Moment hierarchy for a compass–Heisenberg-type model on the Cairo pentagonal lattice, K = (−1, −1), J = 0.2

Spins 1/2 with Pauli matrices σ = (X, Y, Z) sit on the infinite Cairo pentagonal lattice (the dual of the tiling 3².4.3.4). Its 2D cell has six sites (A1, A2, B1 to B4), and B4(1,−1) is B4 shifted by (1,−1) cells. Each cell's ten bonds form two symmetry classes:
class 1, K₁ = −1: x-bonds A1–B3, A1–B4(1,−1), A2–B3, A2–B4; y-bonds A1–B1, A1–B2(1,0), A2–B1(0,1), A2–B2 (making a connected net)
class 2, K₂ = −1: x-bond B1–B2; y-bond B3–B4(1,0) (making dimers)
H = Σ K σᵞᵢσᵞⱼ + J Σ σᵢ·σⱼ counts each bond once, with J = 0.2. Here γ is the bond's own axis. Bound the ground-state energy per site, e.

Bounds and proved ranges are rounded outwards (lower ends down, upper ends up), and a tiny safety margin can shift even round values. Gaps and percentages come from the printed numbers.

Let k₁, k₂ be the means of ⟨σᵞσᵞ⟩ over each class and c₁, c₂ those of ⟨σ·σ⟩ over each class. Then e = −(4/3)k₁ − (1/3)k₂ + (4/15)c₁ + (1/15)c₂. A symmetry that permutes the bonds' axes permutes X, Y and Z with them, by a rotation that includes time reversal if the permutation is odd. One bond is diagonal in Bell states, with levels 0.4, 1.2, −0.8, −0.8. Term by term, e ≥ −(5/3) × 0.8 > −1.3334.

Any state bounds e from above. These repeat a unit along the given cell vectors, perhaps with commuting or disjoint gates on top, so that interval arithmetic can evaluate them on the infinite lattice.
optimized unit | repeated by | e ≤
twelve unentangled spins | (1,1) (1,−1) | −0.8209
twelve spins with 20 commuting gates exp(−iθSᶻSᶻ), one a bond, in local axes | (1,1) (1,−1) | −0.8478
one 15-site and one 9-site cluster | (2,−2) (1,1) | −0.8474
one 15-site and one 9-site cluster joined by four 4-site and two 3-site gates | (2,−2) (1,1) | −0.8535

The matrix ⟨P†Q⟩ over any list of operators is positive semidefinite in every state. A ground state averaged over symmetries keeps its energy, so entries can be equated under translations and 8 point operations, and many vanish or coincide by spin symmetries and time reversal. Optimizing over the remaining entries, or moments, is a semidefinite program, whose dual certificate is verified in interval arithmetic. Lists are centred on A1 and B1, with 1 included, and reach is the sum of an operator's sites' distances from the centre, in bonds. For example, with A1, B3, B1, B4(1,−1) as sites 0 to 3, the matrix's real part includes
P \ Q | X₀ | X₁ | X₂ | iZ₀Y₂ | iZ₀Y₃
X₀ | 1 | k₁ | ⟨X₀X₂⟩ | k₁ | ⟨X₀X₂⟩
X₁ | k₁ | 1 | ⟨X₁X₂⟩ | 0 | 0
X₂ | ⟨X₀X₂⟩ | ⟨X₁X₂⟩ | 1 | −⟨Z₀Z₂⟩ | 0
iZ₀Y₂ | k₁ | 0 | −⟨Z₀Z₂⟩ | 1 | ⟨X₁X₂⟩
iZ₀Y₃ | ⟨X₀X₂⟩ | 0 | 0 | ⟨X₁X₂⟩ | 1

rung | operators added (how many at each centre) | moments | e ≥ | relative gap to −0.8535 | uncertified k₁, k₂, c₁, c₂ | seconds
1 | X, Y, Z to reach 1 (15+12); H's own bond strings to reach 1 (12+9) | 18 | −1.0055 | 18% | 0.68, 0.70, 0.42, 0.41 | <0.1
2 | X, Y, Z to reach 2 (39+36); H's own bond strings to reach 4 (48+42) | 285 | −1.0006 | 17% | 0.69, 0.70, 0.45, 0.46 | <0.1
3 | other Pauli strings on bonds to reach 1 (24+18) | 285 | −0.9273 | 8.6% | 0.65, 0.61, 0.42, 0.46 | <0.1
4 | products of spins two steps apart to reach 2 (126+99) | 990 | −0.9121 | 6.9% | 0.64, 0.63, 0.41, 0.55 | 0.4
5 | three-spin products to reach 2 (162+81) | 990 | −0.8977 | 5.2% | 0.64, 0.59, 0.42, 0.56 | 0.6
6 | X, Y, Z to reach 4 (123+117); H's own bond strings to reach 8 (168+159); other Pauli strings on bonds to reach 4 (96+84); products of spins two steps apart to reach 3 (198+153); three-spin products to reach 3 (378+297) | 6972 | −0.8746 | 2.5% | 0.64, 0.52, 0.46, 0.36 | 71
Three-spin products live on connected triples.

Starting from rung 5's −0.8977, each group of operators is either dropped or extended by one shell, and the extensions' gains were used to choose rung 6:
operators | e ≥ if dropped | next reach (how many) | moments | e ≥ if extended
X, Y, Z | −0.8977 | 3 (75+72) | 1620 | −0.8918
H's own bond strings | −0.9067 | 5 (84+78) | 1713 | −0.8900
other Pauli strings on bonds | −0.8977 | 3 (72+66) | 1500 | −0.8927
products of spins two steps apart | −0.9109 | 3 (198+153) | 1581 | −0.8932
three-spin products | −0.9121 | 3 (378+297) | 1500 | −0.8839
Dropping three-spin products costs most, 0.0144 or 33% of that rung's gap. Of the extensions that were run, that of three-spin products gains most, 0.0138 or 31% of that rung's gap. Adding other Pauli strings on bonds gained 0.0733 at first, but none of that is lost by dropping them now.

Rung 6 raises the −1.3334 found by hand to −0.8746, with a separate certificate that isn't printed. So −0.8746 ≤ e ≤ −0.8535, which is 0.0326 to 0.0537 below the unentangled state's −0.8209. Diagonalizing 12 sites with periods (1,1) (1,−1) gives an uncertified −0.8673. Minimizing and maximizing a mean under rung 5 and e ≤ −0.8535 bounds it too.
symmetry-averaged mean | rung 6, uncertified | best trial state | proved range
k₁ | 0.635 | 0.678 | 0.515 to 0.703
k₂ | 0.522 | 0.307 | 0.175 to 0.783
c₁ | 0.460 | 0.669 | not run
c₂ | 0.362 | −0.384 | ≥ −0.643

At other values of J, rung 5 and a state with commuting gates, its repeating unit and angles chosen afresh for each row, give these bounds, beside the rung's uncertified means:
J | e ≥ | e ≤ | relative gap | k₁ | k₂ | c₁ | c₂
−0.4 | −1.6547 | −1.5880 | 4.2% | 0.63 | 0.55 | 0.94 | 0.96
−0.2 | −1.3447 | −1.2799 | 5.1% | 0.64 | 0.56 | 0.90 | 0.93
0 | −1.0668 | −0.9999 | 6.7% | 0.65 | 0.59 | 0.65 | 0.59
0.4 | −0.7706 | −0.7387 | 4.3% | 0.55 | 0.69 | 0.16 | 0.81
0.6 | −0.8171 | −0.7704 | 6.1% | −0.07 | 0.22 | −0.94 | −0.42
1 | −1.6286 | −1.3656 | 19% | −0.29 | −0.60 | −1.20 | −1.83